Ground-state bootstrap of a double well coupled to a harmonic mode

On the whole of ℝ², with ħ = 1, H = ½(p_x² + p_y²) + V and
  V = 0.25(x² − 1)² − 0.1x + 0.5(y − x)².
Bound the ground energy E₀ on both sides.

Bounds, including derived ones, are rounded outwards (lower ones down, upper ones up). Widths, growth factors and percentages come from the printed numbers, and keep two significant digits.

Expanded, V = 0.25x⁴ − xy + 0.5y² − 0.1x + 0.25. The partial derivatives of V are
  V_x = x³ − y − 0.1
  V_y = −x + y
Stationarity, ⟨[H, O]⟩ = 0, gives
  O = xp_x: ⟨p_x²⟩ = ⟨x⁴⟩ − ⟨xy⟩ − 0.1⟨x⟩
  O = yp_y: ⟨p_y²⟩ = −⟨xy⟩ + ⟨y²⟩
  O = p_x: ⟨x³⟩ − ⟨y⟩ − 0.1 = 0
  O = p_y: −⟨x⟩ + ⟨y⟩ = 0
So E₀ = ⟨ε⟩, with ε = 0.75x⁴ − 2xy + y² − 0.15x + 0.25.

Every state has ⟨O†O⟩ ≥ 0, and the ground state also has ⟨O†[H, O]⟩ ≥ 0, as O cannot lower its energy. For O = ∂_x + W, with a polynomial W, these are ⟨P⟩ ≥ 0 and ⟨N⟩ ≥ 0, where
  P = xV_x + W² − W_x, N = ½V_xx − 2WV_x + 0.5|∇W|², and likewise in the other variables.

From below:
  O = ∂_x − 0.12 + 0.86x − 0.58y + 0.09x²: P₁ = 1.0081x⁴ + 0.1548x³ − 0.1044x²y + 0.718x² − 1.9976xy + 0.3364y² − 0.4864x + 0.1392y − 0.8456
  O = ∂_y − 0.09 − 0.59x + 0.79y + 0.07x²: P₂ = 0.0049x⁴ − 0.0826x³ + 0.1106x²y + 0.3355x² − 1.9322xy + 1.6241y² + 0.1062x − 0.1422y − 0.7819
  ε − 0.5P₁ − 0.5P₂ = 0.2435x⁴ − 0.0361x³ − 0.0031x²y − 0.52675x² − 0.0351xy + 0.01975y² + 0.0401x + 0.0015y + 1.06375
This equals 0.75 + vᵀGv, where the positive pivots of G's Gaussian elimination show that it is a sum of squares:
  v = (y, x², x, 1), G = [0.01975, −0.00155, −0.01755, 0.00075; −0.00155, 0.2435, −0.01805, −0.273; −0.01755, −0.01805, 0.01925, 0.02005; 0.00075, −0.273, 0.02005, 0.31375], pivots ≈ 0.020, 0.24, 0.0021, 0.0071
Hence E₀ ≥ 0.75.

Give weight 1 to x and weight 2 to y and each momentum. Both conditions, for all O up to a total weight, and stationarity, for products of two such O, form a semidefinite program in the moments. Its least and greatest ⟨H⟩ bound E₀, and its duals are checked exactly. The width between the bounds is relative to the zero-point energy, E₀ − min V ≈ 1.12.

constraints | free moments | lower | upper | width | seconds
⟨V⟩ with position moments only | 8 | −0.1024 | none | — | 0.01
weight 2, without ⟨O†[H, O]⟩ ≥ 0 | 6 | 0.772 | none | — | 0.01
weight 2 (6 operators) | 7 | 0.772 | 1.196 | 0.38 | 0.02
weight 3 (10 operators) | 15 | 1.0100 | 1.084 | 0.066 | 0.03
weight 4 (20 operators) | 24 | 1.019699 | 1.02017 | 4.2×10⁻⁴ | 0.1
weight 5 (30 operators) | 42 | 1.0197743 | 1.0197800 | 5.1×10⁻⁶ | 0.4
weight 6 (50 operators) | 55 | 1.01977625 | 1.01977626 | 8.9×10⁻⁹ | 2

Trial states give E₀ ≤ 1.150 (Hartree product) and E₀ ≤ 1.01977626 (44 oscillator states a variable). The bootstrap's upper bound passes the first at weight 3.

With constraints left out at weight 4, each bound's distance from the opposite end of the best interval, [1.01977625, 1.01977626], grows by the factor in brackets:

restriction | lower | upper
no O above weight 2 mixes variables | 1.01898 (×10) | 1.043 (×59)
⟨O†O⟩ only without momenta | 0.712 (×4000) | 1.080 (×150)
⟨O†[H, O]⟩ ≥ 0 only to weight 3, stationarity kept | 1.0116 (×110) | 1.084 (×160)
no O of weight 4 acts on x | 1.0111 (×110) | 1.068 (×120)
no O of weight 4 acts on y | 1.01889 (×11) | 1.030 (×26)

The same constraints bound other means. The further columns are uncertified.

mean of | certified at weight 4 | a loose optimum at weight 2, without ⟨O†[H, O]⟩ ≥ 0 | Hartree product state
x | [0.2097, 0.2118] | 0.042 | 0.38
y | [0.2097, 0.2118] | 0.042 | 0.38
x² | [0.6460, 0.6483] | 1.12 | 0.56
y² | [0.8305, 0.8327] | 1.23 | 0.65
xy | [0.3977, 0.3999] | 0.83 | 0.15
x⁴ | [1.0218, 1.0249] | 1.27 | 0.80
p_x² | [0.60304, 0.60398] | 0.44 | 0.62

The variance of y is at least 0.785, so the dipole sum rule makes its polarizability at least 4 × 0.785² ≥ 2.464. A Gaussian with variances 0.41 and 0.5, centred at (0.31, 0.31), gives E₀ ≤ 1.164, above the best upper bound by 13% of the zero-point energy. The harmonic approximation min V + ½Σω, with min V ≈ −0.102 and ω ≈ 0.79, 1.91, gives 1.248, which is provably too high.